Four electrons in a box with two barriers, in one dimension

Four electrons (ħ = m = 1) move in the continuum between hard walls at x = ±4, in the potential v(x) = χ[−1.75, −1.25] + 2χ[1.25, 1.75], where χ is 1 on its interval and 0 elsewhere. They have the softened Coulomb repulsion w(r) = 1/√(r² + 1). E is the lowest singlet, and E′ the lowest triplet.

Bounds, including those on w, one-electron levels and Onsager's cost, are rounded outwards (lower ones down, upper ones up). Tabulated gaps and the percentage recovered come from the printed numbers.

The lowest one-electron levels are:
orbital | free wavenumber | energy to first order in v | certified at least
1 | (1/8)π | 0.077 + 0.259 | 0.259
2 | (1/4)π | 0.308 + 0.317 | 0.541
3 | (3/8)π | 0.694 + 0.024 | 0.718
4 | (1/2)π | 1.234 + 0.188 | 1.436
5 | (5/8)π | 1.928 + 0.334 | 2.262
6 | (3/4)π | 2.776 + 0.084 | 2.861
Dropping w gives E ≥ 2 × 0.259 + 2 × 0.541 = 1.600, and w ≥ w(8) ≥ 0.124 for each of six pairs raises that to 2.344.

Onsager: w is positive definite, so the four electrons with countercharges 0.9, 1, 0.9 and 1 at −2.75, −1.25, 1 and 2.75 have energy ≥ 0, self-terms included. In place of their repulsion, v gains 0.9w(|x + 2.75|) + w(|x + 1.25|) + 0.9w(|x − 1|) + w(|x − 2.75|), at a cost of ½(4 + 0.9² + 1² + 0.9² + 1²)w(0) + 0.9w(1.5) + 0.9w(1.75) + 0.9w(2.25) + 0.81w(3.75) + w(4) + 0.9w(5.5) ≤ 5.734. The new levels give E ≥ 2 × 2.221 + 2 × 2.404 − 5.734 = 3.516, recovering 74% of w's effect (about 2.58).

A preliminary trial state gives E ≤ 4.18. Bazley's inequality w ≥ P[P(w + c)⁻¹P]⁻¹P − c holds for any projection P and shift c > 0. If P keeps the orbital products with energy under the cutoff 4.18 + 6c, all others stay at or above 4.18, and a finite matrix gives the bound. Projected singly, the pairs in the orbitals (1,1,2,2), even or odd under exchange, would trade means for harmonic means:
pair | number | ⟨w⟩ | 1/⟨1/(w + 0.2)⟩ − 0.2
(1,1) even | 1 | 0.648 | 0.572
(1,2) odd | 3 | 0.466 − 0.109 ≈ 0.357 | 0.326
(1,2) even | 1 | 0.466 + 0.109 ≈ 0.575 | 0.499
(2,2) even | 1 | 0.503 | 0.380
First order is about 1.600 + 0.648 + 3 × 0.357 + 0.575 + 0.503 ≈ 4.397. The cutoff 5.38 keeps 55 singlets and gives 4.170. The best trial state's main configurations in the first eight orbitals have these uncertified weights.
orbitals | energy | in that matrix's lowest state | in the best trial state
(1,1,2,2) | 2 × 0.259 + 2 × 0.541 = 1.600 | 0.7662 | 0.7673
(1,2,2,3) | 0.259 + 2 × 0.541 + 0.718 = 2.059 | 0.1159 | 0.1129
(1,1,3,3) | 2 × 0.259 + 2 × 0.718 = 1.954 | 0.0430 | 0.0450
(1,1,2,3) | 2 × 0.259 + 0.541 + 0.718 = 1.777 | 0.0416 | 0.0407
(1,1,2,4) | 2 × 0.259 + 0.541 + 1.436 = 2.495 | 0.0177 | 0.0175
(1,2,3,4) | 0.259 + 0.541 + 0.718 + 1.436 = 2.954 | 0.0027 | 0.0030
(1,1,2,6) | 2 × 0.259 + 0.541 + 2.861 = 3.920 | 0.0022 | 0.0022
all others | – | 0.0107 | 0.0114

Rayleigh–Ritz gives upper bounds, and gaps are relative to w's effect, 2.58.
c | cutoff | states | lower | upper | gap | time
0.2 | 5.38 | 55 | 4.1701 | 4.1783 | 0.32% | 50 ms
0.7 | 8.38 | 173 | 4.17591 | 4.17687 | 0.037% | 80 ms
1.5 | 13.18 | 496 | 4.17653 | 4.17675 | 0.0085% | 0.22 s
3 | 22.18 | 1598 | 4.17661 | 4.17674 | 0.0050% | 1.8 s
So 4.17661 ≤ E ≤ 4.17674. Even without w, the enclosures of the orbital energies would leave a gap of 0.00013. The trial state has ⟨Σw⟩ ≈ 2.45 and largest natural occupations 1.968, 1.878, 0.140, 0.013.

The same method encloses the other states.
state | bound without w | main orbitals and weight | lower | upper | minus E
lowest triplet | 1.777 | (1,1,2,3), 92% | 4.30545 | 4.30557 | [0.12871, 0.12896]
lowest quintet | 2.954 | (1,2,3,4), 98% | 5.25873 | 5.25886 | [1.08199, 1.08225]
The ratio of the quintet's excitation energy to the triplet's lies in [8.390, 8.409].

Other repulsions give:
w | E | E′ − E
0.1/√(r² + 1) | [1.87813, 1.87827] | [0.16175, 0.16200]
0.25/√(r² + 1) | [2.27988, 2.28002] | [0.14699, 0.14726]
0.5/√(r² + 1) | [2.92788, 2.92802] | [0.13471, 0.13499]
1.5/√(r² + 1) | [5.38803, 5.38826] | [0.12874, 0.12937]